Is the CCSD density matrix that of any state? Diazomethane (H₂CNN) with C–H1 at 2.2 Å, (8e, 8o)

The model geometry is planar C2v, with these bond lengths in Å: C–N1 1.29; N1–N2 1.14; each C–H 1.08. Angles: C–N1–N2 180°, H1–C–N1 118°. From there C–H1 is set to 2.2 Å, the pieces moving rigidly. H is the Coulomb Hamiltonian of 8 electrons in the 8 natural orbitals of a ¹A′ CASSCF/cc-pVDZ solution, with 7 inner orbitals (6 a′, 1 a″) kept full. This finite model is defined by its integrals in double precision, and its lower bounds say nothing about the continuum.

Orbitals (Cs labels; main atomic weights):
1 (a′): σ(N1–N2); N2 2p 50%, N1 2p 33%
2 (a″): π(N1–N2); N2 2p 66%, N1 2p 24%
3 (a′): in-plane π(N1–N2); N1 2p 58%, N2 2p 38%
4 (a′): σ(C–H1); H1 1s 48%, C 2p 35%
5 (a′): σ*(C–H1); H1 1s 51%, C 2p 31%
6 (a′): in-plane π*(N1–N2); N2 2p 52%, N1 2p 40%
7 (a″): π*(C–N1, N1–N2); N1 2p 39%, N2 2p 33%
8 (a′): σ*(N1–N2); N2 2p 34%, N1 2s 28%, N1 2p 17%

The determinant Φ with occupations |22220000⟩ lies at −147.6431 hartree. E is H's lowest singlet eigenvalue, in millihartree (mEh) from there, and −E will be called the correlation energy. Which positivity conditions do the CCSD moments break, and does that take the CCSD energy below E?

Energy bounds are rounded outwards (lower ones down, upper ones up), and the Hartree–Fock, MP2, CCSD and CCSD(T) energies towards E. The bounds' gaps, and the percentages that follow, come from the printed numbers.

⟨H⟩ is linear in the one- and two-electron density matrices (the moments), so its minimum under conditions that every state obeys is a lower bound, here certified in interval arithmetic. The minimizing moments are called the optimum. With annihilators a, occupations n = a†a and their total N, ⟨B†B⟩ ≥ 0 for any linear combination B of monomials aa (D), a†a† (Q) or a†a (G). For aaa (T1) or a†aa (T2), the three-electron terms cancel in ⟨B†B + BB†⟩ ≥ 0. The moments are spin-invariant, and obey the sum rules ⟨X(N − 8)⟩ = ⟨XS_z⟩ = 0 for X = 1 or a†a.

Full CI (924 ¹A′ functions) gives a state Ψ with the leading weights |22220000⟩ 0.787, |22202000⟩ 0.145, |21120110⟩ 0.011, |22020200⟩ 0.011, |20220020⟩ 0.0098, |12120101⟩ 0.0052. Ψ proves E ≤ −204.857 and is numerically exact, so a lower bound's gap to that is its own slack. MP2, CCSD (iterated from the CISD amplitudes) and CCSD(T) are floating-point values for the same H, on the restricted Hartree–Fock solution that Φ relaxes to. Its HOMO–LUMO gap is 0.41 hartree. In mEh from Φ, it lies at −2.964, MP2 at −160.111, CCSD at −201.618 and CCSD(T) at −203.904.

The CCSD moments are symmetrized matrix elements between its left (Λ) and right states. They obey the sum rules and give its energy, but since the two states differ, squares need not be positive. Like the optima, they are uncertified. In this selection, n with no arrow counts both spins, and S is an orbital's spin.
rounded mean of | Ψ | CCSD | DQG+T1+T2 | DQG
n₁ | 1.980 | 1.981 | 1.980 | 1.978
n₂ | 1.948 | 1.952 | 1.946 | 1.937
n₃ | 1.939 | 1.942 | 1.937 | 1.928
n₄ | 1.682 | 1.690 | 1.681 | 1.669
n₅ | 0.318 | 0.310 | 0.319 | 0.333
n₆ | 0.062 | 0.058 | 0.063 | 0.073
n₇ | 0.051 | 0.047 | 0.053 | 0.059
n₈ | 0.020 | 0.019 | 0.020 | 0.022
a†₅↑a†₅↓a₄↓a₄↑ | −0.358 | −0.355 | −0.358 | −0.361
a†₆↑a†₆↓a₃↓a₃↑ | −0.118 | −0.115 | −0.118 | −0.138
a†₇↑a†₇↓a₂↓a₂↑ | −0.111 | −0.107 | −0.112 | −0.116
S₂·S₇ | −0.015 | −0.015 | −0.015 | −0.016
S₃·S₆ | −0.012 | −0.011 | −0.011 | −0.009

An eigenvalue is the least value of a condition's mean square over B with coefficients of norm 1. For the CCSD moments:
condition | eigenvalue | its operator B
D | −0.00054 | 0.55 a₆↓a₅↑ − 0.55 a₆↑a₅↓ − 0.42 a₅↓a₅↑ − 0.40 a₆↓a₆↑ − 0.20 a₄↓a₄↑ + …
Q | −0.00053 | 0.54 a†₃↑a†₄↓ − 0.54 a†₃↓a†₄↑ − 0.44 a†₃↑a†₃↓ − 0.41 a†₄↑a†₄↓ − 0.20 a†₅↑a†₅↓ + …
G | −0.00082 | 0.40 a†₃↑a₅↑ + 0.40 a†₃↓a₅↓ + 0.39 a†₄↑a₆↑ + 0.39 a†₄↓a₆↓ + 0.25 a†₂↑a₇↑ + …
T1 | −0.00002 | 0.68 a₅↓a₅↑a₄↑ + 0.42 a₅↑a₄↓a₄↑ + 0.41 a₆↑a₅↓a₄↑ − 0.22 a₆↑a₅↑a₄↓ − 0.19 a₆↓a₅↑a₄↑ + …
T2 | −0.0039 | 0.47 n₅↓a₄↑ + 0.46 n₅↑a₄↑ − 0.45 a†₄↓a₅↓a₅↑ − 0.31 n₄↓a₄↑ + 0.17 n₆↑a₄↑ + …

CCSD violates D, for example on orbitals 2 [π(N1–N2)], 7 [π*(C–N1, N1–N2)] and 8 [σ*(N1–N2)]. Take B₁ = a₂↓a₂↑, B₂ = a₇↓a₇↑ and B₃ = a₈↓a₈↑.
rounded mean of | Ψ | CCSD
B₁†B₁ = n₂↑n₂↓ | 0.96202 | 0.96463
B₂†B₂ = n₇↑n₇↓ | 0.01352 | 0.01189
B₃†B₃ = n₈↑n₈↓ | 0.00328 | 0.00305
B₁†B₂ = a†₂↑a†₂↓a₇↓a₇↑ | −0.11067 | −0.10709
B₁†B₃ = a†₂↑a†₂↓a₈↓a₈↑ | −0.01375 | −0.01380
B₂†B₃ = a†₇↑a†₇↓a₈↓a₈↑ | 0.00224 | 0.00223
For B = B₁ + 9B₂ − 2B₃, the last column gives ⟨B†B⟩ = 0.96463 + 81×0.01189 + 4×0.00305 − 18×0.10709 + 4×0.01380 − 36×0.00223 = −0.01278, against 0.05256 in Ψ.

CCSD violates Q, for example on orbitals 1 [σ(N1–N2)], 2 [π(N1–N2)], 7 [π*(C–N1, N1–N2)] and 8 [σ*(N1–N2)]. Take B₁ = a†₇↑a†₈↑ and B₂ = a†₁↑a†₂↑.
rounded mean of | Ψ | CCSD
B₁†B₁ = (1−n₇↑)(1−n₈↑) = 1 − n₇↑ − n₈↑ + n₇↑n₈↑ | 0.96572 | 0.96771
B₂†B₂ = (1−n₁↑)(1−n₂↑) = 1 − n₁↑ − n₂↑ + n₁↑n₂↑ | 0.00129 | 0.00082
B₁†B₂ = a₈↑a₇↑a†₁↑a†₂↑ = a†₁↑a†₂↑a₈↑a₇↑ | −0.02956 | −0.02919
In the last column the cross term's size exceeds the Cauchy–Schwarz limit √(0.96771×0.00082) = 0.02817. For B = B₁ + 29B₂, ⟨B†B⟩ = 0.96771 + 841×0.00082 − 58×0.02919 = −0.03569, against 0.33613 in Ψ.

CCSD violates G, for example on orbitals 1 [σ(N1–N2)], 2 [π(N1–N2)], 7 [π*(C–N1, N1–N2)] and 8 [σ*(N1–N2)]. Take B₁ = a†₇↑a₁↓, B₂ = a†₈↑a₂↓ and B₃ = a†₂↑a₈↓.
rounded mean of | Ψ | CCSD
B₁†B₁ = n₁↓(1−n₇↑) = n₁↓ − n₁↓n₇↑ | 0.96716 | 0.96915
B₂†B₂ = n₂↓(1−n₈↑) = n₂↓ − n₂↓n₈↑ | 0.96666 | 0.96867
B₃†B₃ = (1−n₂↑)n₈↓ = n₈↓ − n₂↑n₈↓ | 0.00264 | 0.00218
B₁†B₂ = a†₁↓a₇↑a†₈↑a₂↓ = −a†₁↓a†₈↑a₇↑a₂↓ | −0.00108 | −0.00110
B₁†B₃ = a†₁↓a₇↑a†₂↑a₈↓ = a†₁↓a†₂↑a₈↓a₇↑ | −0.04520 | −0.04470
B₂†B₃ = a†₂↓a₈↑a†₂↑a₈↓ = −a†₂↑a†₂↓a₈↓a₈↑ | 0.01375 | 0.01380
For B = 3B₁ − B₂ + 59B₃, the last column gives ⟨B†B⟩ = 9×0.96915 + 0.96867 + 3481×0.00218 + 6×0.00110 − 354×0.04470 − 118×0.01380 = −0.16600, against 1.24412 in Ψ.

The lower bounds L are:
conditions | L | gap over −E | seconds
DQ | −1316.901 | 543% | 0.1
DQG | −216.498 | 5.7% | 0.2
DQG+T1 | −210.098 | 2.6% | 0.5
DQG+T1+T2 | −205.785 | 0.45% | 3.9
Each comes with an identity ⟨H⟩ − L = a sum of squares, which holds for any moments that obey the sum rules. Split by condition, the certificates found give, in mEh:
certificate | moments | D | Q | G | T1 | T2 | rounding | ⟨H⟩ − L
DQ | Ψ | 641.659 | 470.384 | – | – | – | 0.001 | 1112.044
DQ | CCSD | 644.712 | 470.570 | – | – | – | 0.001 | 1115.283
DQG | Ψ | 1.507 | 0.870 | 9.264 | – | – | 0.000 | 11.641
DQG | CCSD | 1.518 | 0.835 | 12.527 | – | – | 0.000 | 14.880
DQG+T1 | Ψ | 0.282 | 0.098 | 2.894 | 1.966 | – | 0.001 | 5.241
DQG+T1 | CCSD | 0.099 | 0.093 | 6.126 | 2.162 | – | 0.000 | 8.480
DQG+T1+T2 | Ψ | 0.014 | 0.008 | 0.421 | 0.005 | 0.480 | 0.000 | 0.928
DQG+T1+T2 | CCSD | 0.054 | 0.029 | 2.259 | 0.048 | 1.777 | 0.000 | 4.167

CCSD is at least 3.239 mEh above E (about 1.6% of −E), although no state has its moments. CCSD(T) is at least 0.953 mEh above E (about 0.47% of −E). MP2 is at least 44.746 mEh above E (about 22% of −E).